Moment hierarchy for the spin-1/2 XY model on the square-octagon lattice with centred squares, J = (1, 1, 1)

Spins 1/2 with Pauli matrices X, Y, Z sit on the infinite square-octagon lattice with centred squares. Its 2D cell has five sites (A1 to A4, B), and A3(0,−1) is A3 shifted by (0,−1) cells. Each cell's ten bonds form three symmetry classes:
class 1, J₁ = 1: A1–A2, A1–A4, A2–A3, A3–A4 (making squares)
class 2, J₂ = 1: A1–A3(0,−1), A2–A4(1,0) (making dimers)
class 3, J₃ = 1: A1–B, A2–B, A3–B, A4–B (spokes, making four-arm stars)
H = Σ J (XᵢXⱼ + YᵢYⱼ) counts each bond once. Bound the ground-state energy per site, e.

Bounds and proved ranges are rounded outwards (lower ends down, upper ends up). Gaps and percentages come from the printed numbers.

Let t₁, t₂, t₃ be the means of ⟨XX + YY⟩ over each class. Then e = 0.8 t₁ + 0.4 t₂ + 0.8 t₃. Averaged over spin rotations about z, a bond has ⟨XX⟩ = ⟨YY⟩ = t/2. Squares give a first bound. Products are symmetrized, so that anticommuting strings cancel, and a string outside H is bounded by ±1.
Call A1 site 0 and A2, A4, A3(0,−1), B sites 1 to 4, with T₁ = X₀X₁+X₀X₂+Y₀Y₁+Y₀Y₂, T₂ = X₀X₃+Y₀Y₃ and T₃ = X₀X₄+Y₀Y₄. For V = 4.4 + 0.8 T₁ + 0.8 T₂ + T₃,
  0 ≤ V² = 19.36 + 7.04 T₁ + 7.04 T₂ + 8.8 T₃ + 0.64 T₁² + 1.28 T₁T₂ + 1.6 T₁T₃ + 0.64 T₂² + 1.6 T₂T₃ + T₃².
On average T₁ = 2t₁, T₂ = t₂, T₃ = t₃, T₁² ≤ 12, T₁T₂ ≤ 4, T₁T₃ = 2t₃, T₂² ≤ 4, T₂T₃ ≤ 2 and T₃² ≤ 4, so 14.08 t₁ + 7.04 t₂ + 12t₃ ≥ −41.92.
Call B site 0 and A1, A2, A3, A4 sites 1 to 4, with T₁ = X₀X₁+X₀X₂+X₀X₃+X₀X₄+Y₀Y₁+Y₀Y₂+Y₀Y₃+Y₀Y₄. For V = 3.8 + T₁,
  0 ≤ V² = 14.44 + 7.6 T₁ + T₁².
On average T₁ = 4t₃ and T₁² ≤ 24 + 8t₁, so 8t₁ + 30.4 t₃ ≥ −38.44.
Multiplying by 0.05397 and 0.005012 and adding gives e ≥ −2.45509 + R, with the remainder R = 0.000007 t₁ + 0.02006 t₂ − 0.000005 t₃ (rounded away from zero). Since t₁ ≥ −2, t₂ ≥ −2 and t₃ ≤ 2, R ≥ −0.04015. So e ≥ −2.4953.

Any state bounds e from above. These repeat a unit along the given cell vectors, perhaps with commuting or disjoint gates on top, so that interval arithmetic can evaluate them on the infinite lattice.
optimized unit | repeated by | e ≤
ten unentangled spins | (1,1) (1,−1) | −1.3 + 10⁻⁶
ten spins with 20 commuting gates exp(−iθSᶻSᶻ), one a bond, in local axes | (1,1) (1,−1) | −1.4268
one 10-site cluster | (1,1) (1,−1) | −1.4126
two 10-site clusters joined by five 4-site gates | (2,0) (0,2) | −1.4502

The matrix ⟨P†Q⟩ over any list of operators is positive semidefinite in every state. A ground state averaged over symmetries keeps its energy, so entries can be equated under translations and 8 point operations, and many vanish or coincide by spin symmetries and time reversal. Optimizing over the remaining entries, or moments, is a semidefinite program, whose dual certificate is verified in interval arithmetic. Lists are centred on A1 and B, with 1 included, and reach is the sum of an operator's sites' distances from the centre, in bonds. For example, with A1, A2, A3(0,−1), B as sites 0 to 3, the matrix's real part includes
P \ Q | X₀ | X₁ | X₂ | iZ₀Y₂ | iZ₀Y₃
X₀ | 1 | (1/2)t₁ | (1/2)t₂ | (1/2)t₂ | (1/2)t₃
X₁ | (1/2)t₁ | 1 | ⟨X₁X₂⟩ | 0 | 0
X₂ | (1/2)t₂ | ⟨X₁X₂⟩ | 1 | −⟨Z₀Z₂⟩ | 0
iZ₀Y₂ | (1/2)t₂ | 0 | −⟨Z₀Z₂⟩ | 1 | ⟨Y₂Y₃⟩
iZ₀Y₃ | (1/2)t₃ | 0 | 0 | ⟨Y₂Y₃⟩ | 1

rung | operators added (how many at each centre) | moments | e ≥ | relative gap to −1.4502 | uncertified t₁, t₂, t₃ | seconds
1 | X, Y, Z to reach 1 (15+15); H's own bond strings to reach 1 (8+8) | 12 | −1.8907 | 30% | −1.17, −1.41, −0.48 | <0.1
2 | X, Y, Z to reach 3 (63+63); H's own bond strings to reach 6 (64+64) | 226 | −1.7842 | 23% | −1.15, −1.42, −0.37 | 0.1
3 | other Pauli strings on bonds to reach 4 (112+84) | 505 | −1.6123 | 11% | −0.97, −1.33, −0.38 | 0.3
4 | products of spins two steps apart to reach 3 (108+126) | 1114 | −1.5753 | 8.6% | −0.95, −1.32, −0.35 | 1
5 | three-spin products to reach 2 (162+162) | 1284 | −1.5421 | 6.3% | −0.96, −1.28, −0.33 | 2
6 | X, Y, Z to reach 4 (105+99); H's own bond strings to reach 8 (116+112); other Pauli strings on bonds to reach 6 (224+224); three-spin products to reach 4 (540+594) | 4446 | −1.5171 | 4.6% | −0.94, −1.26, −0.33 | 34
Three-spin products live on connected triples.

Starting from rung 5's −1.5421, each group of operators is either dropped or extended by one shell, and the extensions' gains were used to choose rung 6:
operators | e ≥ if dropped | next reach (how many) | moments | e ≥ if extended
X, Y, Z | −1.5561 | 4 (105+99) | 1776 | −1.5369
H's own bond strings | −1.5439 | 7 (104+104) | 1562 | −1.5390
other Pauli strings on bonds | −1.5594 | 5 (196+168) | 1850 | −1.5324
products of spins two steps apart | −1.5542 | 4 (243+234) | 2293 | −1.5337
three-spin products | −1.5753 | 3 (405+378) | 1791 | −1.5309
Dropping three-spin products costs most, 0.0332 or 36% of that rung's gap. Of the extensions that were run, that of three-spin products gains most, 0.0112 or 12% of that rung's gap.

Rung 6 raises the −2.4953 worked out above to −1.5171, with a separate certificate that isn't printed. So −1.5171 ≤ e ≤ −1.4502, which is 0.1502 to 0.2171 below the unentangled state's −1.3. Diagonalizing 10 sites with periods (1,1) (1,−1) gives an uncertified −1.5476, which the lower bound rules out for the infinite lattice. Minimizing and maximizing a mean under rung 5 and e ≤ −1.4502 bounds it too.
symmetry-averaged mean | rung 6, uncertified | best trial state | proved range
t₁ | −0.937 | −0.982 | −1.287 to −0.426
t₂ | −1.261 | −1.138 | −1.655 to −0.806
t₃ | −0.328 | −0.261 | −0.652 to −0.030
XX on A1–A3 (2 steps) | 0.432 | not run | 0.149 to 0.643
XX on A1–B(0,−1) (2 steps) | 0.109 | not run | −0.223 to 0.397
XX on A1–A1(1,0) (3 steps) | −0.296 | not run | −0.680 to 0.362
XX on A1–A1(0,1) (3 steps) | −0.408 | not run | not run
XX on A1–A3(1,−1) (4 steps) | 0.296 | not run | not run

At other values of J₂, rung 5 and a state with commuting gates, its repeating unit and angles chosen afresh for each row, give these bounds, beside the rung's uncertified means:
J₂ | e ≥ | e ≤ | relative gap | t₁ | t₂ | t₃ | XX on A1–A3
0.25 | −1.2093 | −1.1265 | 7.4% | −1.16 | −0.88 | −0.24 | 0.50
0.5 | −1.3070 | −1.2174 | 7.4% | −1.08 | −1.05 | −0.29 | 0.47
0.75 | −1.4189 | −1.3178 | 7.7% | −1.02 | −1.18 | −0.31 | 0.46
1.25 | −1.6746 | −1.5439 | 8.5% | −0.90 | −1.37 | −0.34 | 0.42
1.5 | −1.8153 | −1.6688 | 8.8% | −0.82 | −1.45 | −0.36 | 0.40
2 | −2.1180 | −1.9406 | 9.1% | −0.68 | −1.58 | −0.39 | 0.35